When does a Dirac level dive? Critical couplings of the softened Coulomb field 1/√(r² + 0.1r) in two dimensions

In the continuum in two dimensions (ħ = c = 1, unit mass), the radial Dirac equations are G′ + κG/r = (1 + E − V)F and F′ − κF/r = (1 − E + V)G. Here V = −ζf, with f = 1/√(r² + 0.1r). For κ = −1/2, 1/2 and −3/2, bound the ζ at which the lowest level reaches the lower continuum, E = −1. Errors are relative to that ζ.

Bounds are rounded outwards (lower ones down, upper ones up). Errors come from the printed numbers.

At E = −1, eliminating F leaves the form ∫[(G′ + κG/r)²/(ζf) + (2 − ζf)G²] dr, which is positive until the level dives. Completing the square with any y(r) gives ζ ≥ inf L, where L = (2 + y′ − 2κy/r)/((1 + y²)f). Setting the form to zero for a trial G, with averages in G², gives ζ ≤ (1 + √(1 + PK))/P, with P = ⟨f⟩ and K = ⟨(G′/G + κ/r)²/f⟩. From a simple start, and with coefficients from convex optimization, each step adds the term that does best and can be rounded and proved in interval arithmetic, with near ties going to the shorter formula. A few of the others, picked by rank, are compared with it, using unrounded and uncertified optima. The tables give L at a few radii, the lower bound's error, and the time to round and prove it. Errors are measured from the middle of a validated node count's interval.

Take κ = −1/2.
1. With y = 0.8, L = (2 + 0.8/r)/(1.64f) ≥ 0.85, tightest at r ≈ 0.12.
2. Adding ln(1 + 10r) removes 90% of the error. That gain would be 94% as large with r/(0.2 + r) and 34% with r/(0.0004 + r²). With y = 0.3 + 0.575 ln(1 + 10r), y′ + y/r = 0.3/r + 0.575(ln(1 + 10r)/r + 10/(1 + 10r)) and L ≥ 1.109, tightest at r ≈ 0.039 and 0.44.
3. Adding e^(−50r) removes 67% of the error. That gain would be 91% as large with 1/(0.02 + r) and 33% with r e^(−2r). With y = 0.276 + 0.571 ln(1 + 10r) − 0.13e^(−50r), y′ + y/r = 0.276/r + 0.571(ln(1 + 10r)/r + 10/(1 + 10r)) + (6.5 − 0.13/r)e^(−50r) and L ≥ 1.1287, tightest at r ≈ 0.066 and 0.40.
4. Adding r/(0.25 + r²) removes 52% of the error. That gain would be 88% as large with r e^(−2r) and 5.0% with r/(0.2 + r). With y = 0.265 + 0.653 ln(1 + 10r) − 0.106e^(−50r) − 0.104r/(0.25 + r²), y′ + y/r = 0.265/r + 0.653(ln(1 + 10r)/r + 10/(1 + 10r)) + (5.3 − 0.106/r)e^(−50r) − 0.832/(1 + 4r²)² and L ≥ 1.1338, tightest at r ≈ 0.014, 0.073, 0.24 and 0.81.
A node count gives 1.13857 < ζ < 1.13858.
step | L(0.006) | L(0.042) | L(0.15) | L(0.43) | L(1) | error | time
1 | 2.08 | 0.99 | 0.87 | 1.12 | 1.79 | 25% | 10 ms
2 | 1.430 | 1.110 | 1.129 | 1.110 | 1.154 | 2.6% | 70 ms
3 | 1.1507 | 1.1328 | 1.1363 | 1.1292 | 1.1783 | 0.87% | 0.1 s
4 | 1.1699 | 1.1365 | 1.1351 | 1.1362 | 1.1360 | 0.42% | 0.3 s
G = √r e^(−4r) has P ≈ 5.10717 and K = ⟨4²/f⟩ ≈ 4.70316, so ζ ≤ 1.176 (3.3%). G = √r e^(−3.5√r) has P ≈ 4.70495 and K = ⟨(1.75/√r)²/f⟩ ≈ 3.93785, so ζ ≤ 1.152 (1.2%).

Take κ = 1/2.
1. With y = −0.8, L = (2 + 0.8/r)/(1.64f) ≥ 0.85, tightest at r ≈ 0.12.
2. Adding ln(1 + 100r) removes 85% of the error. That gain would be 93% as large with r/(0.1 + r). With y = −2.1 + 0.598 ln(1 + 100r), y′ − y/r = 2.1/r + 59.8/(1 + 100r) − 0.598 ln(1 + 100r)/r and L ≥ 1.365, tightest at r ≈ 0.062 and 0.63.
3. Adding r/(0.005 + r) removes 77% of the error. That gain would be 86% as large with r/(0.000025 + r²). With y = −6.6 + 0.48 ln(1 + 100r) + 4.912r/(0.005 + r), y′ − y/r = 6.6/r + 48/(1 + 100r) − 0.48 ln(1 + 100r)/r − 4.912r/(0.005 + r)² and L ≥ 1.438, tightest at r ≈ 0.037 and 0.30.
A node count gives 1.45932 < ζ < 1.45933.
step | L(0.004) | L(0.031) | L(0.11) | L(0.35) | L(1) | error | time
1 | 2.51 | 1.08 | 0.86 | 1.04 | 1.79 | 42% | 10 ms
2 | 2.300 | 1.412 | 1.387 | 1.402 | 1.412 | 6.5% | 70 ms
3 | 1.498 | 1.438 | 1.447 | 1.440 | 1.672 | 1.5% | 0.3 s
G = r^(3/2) e^(−7r) has P ≈ 3.68801 and K = ⟨(2/r − 7)²/f⟩ ≈ 6.52807, so ζ ≤ 1.63 (12%). G = r^(3/2) e^(−8.3r^(1/3)) has P ≈ 3.39450 and K = ⟨(2/r − 83/(30r^(2/3)))²/f⟩ ≈ 4.34510, so ζ ≤ 1.4638 (0.31%).

Take κ = −3/2.
1. With y = 0.9, L = (2 + 2.7/r)/(1.81f) ≥ 2.09, tightest at r ≈ 0.24.
2. Adding ln(1 + 10r) removes 96% of the error. That gain would be 96% as large with r/(0.5 + r). With y = 0.27 + 0.4685 ln(1 + 10r), y′ + 3y/r = 0.81/r + 1.4055 ln(1 + 10r)/r + 4.685/(1 + 10r) and L ≥ 2.3169, tightest at r ≈ 0.087 and 0.47.
3. Adding r/(0.01 + r²) removes 57% of the error. That gain would be 83% as large with r e^(−10r). With y = 0.21 + 0.4928 ln(1 + 10r) + 0.00734r/(0.01 + r²), y′ + 3y/r = 0.63/r + 1.4784 ln(1 + 10r)/r + 4.928/(1 + 10r) + 2.936(1 + 50r²)/(1 + 100r²)² and L ≥ 2.3223, tightest at r ≈ 0.051, 0.14 and 0.45.
A node count gives 2.32638 < ζ < 2.32639.
step | L(0.04) | L(0.11) | L(0.25) | L(0.53) | L(1) | error | time
1 | 2.87 | 2.23 | 2.09 | 2.26 | 2.72 | 10% | 20 ms
2 | 2.3673 | 2.3187 | 2.3233 | 2.3176 | 2.3554 | 0.41% | 70 ms
3 | 2.3246 | 2.3228 | 2.3237 | 2.3230 | 2.3543 | 0.18% | 0.2 s
G = r^(3/2) e^(−6.2r) has P ≈ 3.33423 and K = ⟨6.2²/f⟩ ≈ 14.1640, so ζ ≤ 2.383 (2.4%). G = r^(5/2) e^(−13r^(1/3)) has P ≈ 3.35711 and K = ⟨(1/r − 13/(3r^(2/3)))²/f⟩ ≈ 13.5314, so ζ ≤ 2.3276 (0.052%).

The local and trial bounds alone prove that κ = −1/2 dives before κ = 1/2, and prove that κ = 1/2 dives before κ = −3/2.